Is the CCSD density matrix that of any state? Mercaptoallene (H₂CCCHSH) with C3–H3 at 2.2 Å, (8e, 8o)

The model geometry is Cs, with these bond lengths in Å: C1–C2 1.31; C2–C3 1.31; C3–S 1.77; C1–H1, C1–H2 1.09; C3–H3 1.09; S–H4 1.35. Angles: C1–C2–C3 180°, S–C3–C2 127°, H3–C3–C2 121°, H4–S–C3 97°, H1–C1–C2 122°. Dihedrals: S–C3–C1–H1 −90°, H4–S–C3–C2 0°, H3–C3–C1–H1 90°. From there C3–H3 is set to 2.2 Å, the pieces moving rigidly. H is the Coulomb Hamiltonian of 8 electrons in the 8 natural orbitals of a ¹A′ CASSCF/6-31G solution, with 15 inner orbitals (12 a′, 3 a″) kept full. This finite model is defined by its integrals in double precision, and its lower bounds say nothing about the continuum.

Orbitals (Cs labels; main atomic weights):
1 (a′): σ(C2–C3); C3 2p 31%, C2 2p 29%, C2 2s 21%
2 (a″): π(C2–C3); C3 2p 50%, C2 2p 48%
3 (a′): π(C–C); C2 2p 46%, C1 2p 34%
4 (a′): σ(C3–H3); H3 1s 48%, C3 2p 27%
5 (a′): σ*(C3–H3); H3 1s 49%, C3 2p 26%
6 (a′): π*(C1–C2); C2 2p 49%, C1 2p 35%
7 (a″): π*(C2–C3); C2 2p 47%, C3 2p 47%
8 (a′): σ*(C2–C3); C2 2s 35%, C3 2p 25%, C3 2s 23%

The determinant Φ with occupations |22220000⟩ lies at −513.0850 hartree. E is H's lowest singlet eigenvalue, in millihartree (mEh) from there, and −E will be called the correlation energy. Which positivity conditions do the CCSD moments break, and does that take the CCSD energy below E?

Energy bounds are rounded outwards (lower ones down, upper ones up), and the Hartree–Fock, MP2, CCSD and CCSD(T) energies towards E. The bounds' gaps, and the percentages that follow, come from the printed numbers.

⟨H⟩ is linear in the one- and two-electron density matrices (the moments), so its minimum under conditions that every state obeys is a lower bound, here certified in interval arithmetic. The minimizing moments are called the optimum. With annihilators a, occupations n = a†a and their total N, ⟨B†B⟩ ≥ 0 for any linear combination B of monomials aa (D), a†a† (Q) or a†a (G). For aaa (T1) or a†aa (T2), the three-electron terms cancel in ⟨B†B + BB†⟩ ≥ 0. The moments are spin-invariant, and obey the sum rules ⟨X(N − 8)⟩ = ⟨XS_z⟩ = 0 for X = 1 or a†a.

Full CI (924 ¹A′ functions) gives a state Ψ with the leading weights |22220000⟩ 0.735, |22202000⟩ 0.149, |22111100⟩ 0.029, |20220020⟩ 0.022, |22020200⟩ 0.012, |11220011⟩ 0.0066. Ψ proves E ≤ −181.210 and is numerically exact, so a lower bound's gap to that is its own slack. MP2, CCSD (iterated from the CISD amplitudes) and CCSD(T) are floating-point values for the same H, on the restricted Hartree–Fock solution that Φ relaxes to. Its HOMO–LUMO gap is 0.36 hartree. In mEh from Φ, it lies at −1.234, MP2 at −115.311, CCSD at −178.928 and CCSD(T) at −182.002.

The CCSD moments are symmetrized matrix elements between its left (Λ) and right states. They obey the sum rules and give its energy, but since the two states differ, squares need not be positive. Like the optima, they are uncertified. In this selection, n with no arrow counts both spins, and S is an orbital's spin.
rounded mean of | Ψ | CCSD | DQG+T1+T2 | DQG
n₁ | 1.980 | 1.981 | 1.980 | 1.976
n₂ | 1.915 | 1.912 | 1.911 | 1.886
n₃ | 1.908 | 1.905 | 1.906 | 1.900
n₄ | 1.632 | 1.635 | 1.629 | 1.625
n₅ | 0.374 | 0.369 | 0.377 | 0.391
n₆ | 0.087 | 0.091 | 0.088 | 0.095
n₇ | 0.085 | 0.087 | 0.088 | 0.103
n₈ | 0.020 | 0.019 | 0.020 | 0.024
a†₅↑a†₅↓a₄↓a₄↑ | −0.354 | −0.351 | −0.354 | −0.366
a†₇↑a†₇↓a₂↓a₂↑ | −0.163 | −0.168 | −0.165 | −0.165
a†₆↑a†₆↓a₃↓a₃↑ | −0.127 | −0.135 | −0.127 | −0.138
S₅·S₆ | −0.020 | −0.023 | −0.020 | −0.014
S₃·S₄ | −0.020 | −0.023 | −0.019 | −0.012

An eigenvalue is the least value of a condition's mean square over B with coefficients of norm 1. For the CCSD moments:
condition | eigenvalue | its operator B
D | −0.0023 | 0.64 a₆↓a₆↑ + 0.50 a₆↓a₅↑ − 0.50 a₆↑a₅↓ − 0.22 a₅↓a₅↑ + …
Q | −0.0023 | 0.55 a†₃↑a†₃↓ − 0.52 a†₃↑a†₄↓ + 0.52 a†₃↓a†₄↑ − 0.35 a†₄↑a†₄↓ − 0.12 a†₅↑a†₅↓ + …
G | −0.0022 | 0.59 a†₄↑a₆↑ + 0.59 a†₄↓a₆↓ + 0.35 a†₃↑a₅↑ + 0.35 a†₃↓a₅↓ − 0.10 a†₅↑a₃↑ + …
T1 | −0.00032 | 0.48 a₆↑a₄↓a₃↑ − 0.47 a₅↑a₄↓a₄↑ − 0.28 a₆↑a₄↑a₃↓ + 0.24 a₇↑a₄↓a₂↑ + 0.23 a₆↑a₄↓a₄↑ + …
T2 | −0.0077 | 0.46 a†₄↓a₅↓a₅↑ − 0.44 n₅↓a₄↑ − 0.43 n₅↑a₄↑ + 0.29 n₄↓a₄↑ − 0.23 n₆↑a₄↑ + …

CCSD violates D, for example on orbitals 3 [π(C–C)], 5 [σ*(C3–H3)] and 6 [π*(C1–C2)]. Take B₁ = a₃↓a₃↑, B₂ = a₆↓a₆↑ and B₃ = a₆↓a₅↑.
rounded mean of | Ψ | CCSD
B₁†B₁ = n₃↑n₃↓ | 0.9304 | 0.9269
B₂†B₂ = n₆↑n₆↓ | 0.0210 | 0.0206
B₃†B₃ = n₅↑n₆↓ | 0.0208 | 0.0178
B₁†B₂ = a†₃↑a†₃↓a₆↓a₆↑ | −0.1268 | −0.1348
B₁†B₃ = a†₃↑a†₃↓a₆↓a₅↑ | 0.0351 | 0.0283
B₂†B₃ = n₆↓a†₆↑a₅↑ | −0.0094 | −0.0095
For B = B₁ + 7B₂ + 2B₃, the last column gives ⟨B†B⟩ = 0.9269 + 49×0.0206 + 4×0.0178 − 14×0.1348 + 4×0.0283 − 28×0.0095 = −0.0325, against 0.1446 in Ψ.

CCSD violates Q, for example on orbitals 4 [σ(C3–H3)] and 5 [σ*(C3–H3)]. Take B₁ = a†₅↑a†₅↓ and B₂ = a†₄↑a†₄↓.
rounded mean of | Ψ | CCSD
B₁†B₁ = (1−n₅↑)(1−n₅↓) = 1 − n₅↑ − n₅↓ + n₅↑n₅↓ | 0.7894 | 0.7880
B₂†B₂ = (1−n₄↑)(1−n₄↓) = 1 − n₄↑ − n₄↓ + n₄↑n₄↓ | 0.1619 | 0.1558
B₁†B₂ = a₅↓a₅↑a†₄↑a†₄↓ = a†₄↑a†₄↓a₅↓a₅↑ | −0.3542 | −0.3514
In the last column the cross term's size exceeds the Cauchy–Schwarz limit √(0.7880×0.1558) = 0.3504. For B = 3B₁ + 7B₂, ⟨B†B⟩ = 9×0.7880 + 49×0.1558 − 42×0.3514 = −0.0326, against 0.1613 in Ψ.

CCSD violates G, for example on orbitals 2 [π(C2–C3)], 4 [σ(C3–H3)], 5 [σ*(C3–H3)] and 7 [π*(C2–C3)]. Take B₁ = a†₅↑a₂↑, B₂ = a†₅↓a₂↓ and B₃ = a†₄↑a₇↑.
rounded mean of | Ψ | CCSD
B₁†B₁ = n₂↑(1−n₅↑) = n₂↑ − n₂↑n₅↑ | 0.7810 | 0.7764
B₂†B₂ = n₂↓(1−n₅↓) = n₂↓ − n₂↓n₅↓ | 0.7810 | 0.7764
B₃†B₃ = (1−n₄↑)n₇↑ = n₇↑ − n₄↑n₇↑ | 0.0100 | 0.0044
B₁†B₂ = a†₂↑a₅↑a†₅↓a₂↓ = −a†₂↑a†₅↓a₅↑a₂↓ | 0.0017 | 0.0029
B₁†B₃ = a†₂↑a₅↑a†₄↑a₇↑ = a†₂↑a†₄↑a₇↑a₅↑ | 0.0200 | 0.0260
B₂†B₃ = a†₂↓a₅↓a†₄↑a₇↑ = a†₂↓a†₄↑a₇↑a₅↓ | 0.0460 | 0.0566
For B = B₁ + 2B₂ − 24B₃, the last column gives ⟨B†B⟩ = 0.7764 + 4×0.7764 + 576×0.0044 + 4×0.0029 − 48×0.0260 − 96×0.0566 = −0.2536, against 4.2958 in Ψ.

The lower bounds L are:
conditions | L | gap over −E | seconds
DQ | −1245.206 | 587% | 0.3
DQG | −202.123 | 12% | 0.6
DQG+T1 | −188.121 | 3.8% | 1.4
DQG+T1+T2 | −182.521 | 0.72% | 9.5
Each comes with an identity ⟨H⟩ − L = a sum of squares, which holds for any moments that obey the sum rules. Split by condition, the certificates found give, in mEh:
certificate | moments | D | Q | G | T1 | T2 | rounding | ⟨H⟩ − L
DQ | Ψ | 455.964 | 608.031 | – | – | – | 0.001 | 1063.996
DQ | CCSD | 453.889 | 612.390 | – | – | – | −0.001 | 1066.278
DQG | Ψ | 3.932 | 1.841 | 15.139 | – | – | 0.001 | 20.913
DQG | CCSD | 4.263 | 1.556 | 17.375 | – | – | 0.001 | 23.195
DQG+T1 | Ψ | 0.329 | 0.265 | 2.834 | 3.481 | – | 0.002 | 6.911
DQG+T1 | CCSD | 0.040 | −0.093 | 4.844 | 4.402 | – | 0.000 | 9.193
DQG+T1+T2 | Ψ | 0.022 | 0.057 | 0.381 | 0.064 | 0.785 | 0.002 | 1.311
DQG+T1+T2 | CCSD | −0.021 | −0.059 | 1.235 | 0.121 | 2.317 | 0.000 | 3.593

CCSD is at least 2.282 mEh above E (about 1.3% of −E), although no state has its moments. CCSD(T) lies within the last pair of printed bounds, which do not say on which side of E it is. MP2 is at least 65.899 mEh above E (about 36% of −E).